5 repelling beads joined by 7 springs

Classical beads a to e move in three dimensions. Each of the springs ab, bc, bd, be, cd, ce, de has the energy r²/2, and each of the 10 pairs of beads adds 1/r³, r being their distance. Springs can cross. Enclose the lowest energy E₀.

Bounds are rounded outwards (lower ones down, upper ones up), the best c down, and energies in other dimensions up. Gaps come from the printed bounds.

For any w > 0, 1/r³ ≥ m(w) − wr²/2 with m = (5/2)(w/3)^(3/5), and equality at w = 3/r⁵. Giving each pair a weight w leaves Σ m(w) plus a quadratic form in the positions, with the matrix Ω = L − L(w), where L is the springs' graph Laplacian and L(w) that of the weights. So Ω ⪰ 0 proves E₀ ≥ Σ m(w).

Equal weights. The degrees are 1, 4, 3, 3, 3, and det(λ − L) = λ(λ − 1)(λ − 4)²(λ − 5). Its lowest nonzero root, 1, must cover the eigenvalue 5w of L(w), so w = 0.2 and E₀ ≥ 4.92.

Paths. There are 7, 3 pairs at graph distances D = 1, 2. Try w = c/D⁵. By Cauchy–Schwarz a pair's r² is at most D times the sum of r² along a shortest path, so it loads each spring there by c/D⁴, shared equally among such paths. The loads, divided by c, are
ab: 1 + 3/16 = 1.1875
bc bd be: 1 + 1/16 = 1.0625
cd ce de: 1
Loads up to 1 keep Ω ⪰ 0, so c ≈ 0.8421. The unrounded c gives m ≈ 1.1665, 0.1458 and E₀ ≥ 8.60. Testing Ω directly allows c = 0.8888, for 8.88.

Free weights. E is convex in the Gram matrix of the beads, so its minimum in 4 dimensions is easy to find, and its unrounded distances give the best w, here rounded down.
pairs | D | r | w | m
ab | 1 | 1.298 | 0.815 | 1.14383
bc bd be | 1 | 1.266 | 0.923 | 1.23250
cd ce de | 1 | 1.242 | 1.01 | 1.30095
ac ad ae | 2 | 2.448 | 0.0341 | 0.17034
Ω has the diagonal 0.083, 0.416, 0.023, 0.023, 0.023, and exact elimination finds only the positive pivots 0.08, 0.002, 0.009, 0.006. So E₀ ≥ 9.255. Weights of 14 digits (<0.01 s) give 9.2663470, and with the best of 150 descents in 3D,
9.2663470 ≤ E₀ ≤ 9.2663471.

Relative to the upper bound, the gap is 47% with equal weights, 7.2% with paths, 4.2% with the best c and under 0.0001% with free weights. The relaxed optimum spans 3 dimensions (numerically), with Σx² = 4.28, 0.772, 0.772 along its principal axes. The best energies found in 1D (13.9829) and in 2D (9.8840) obey the same bound.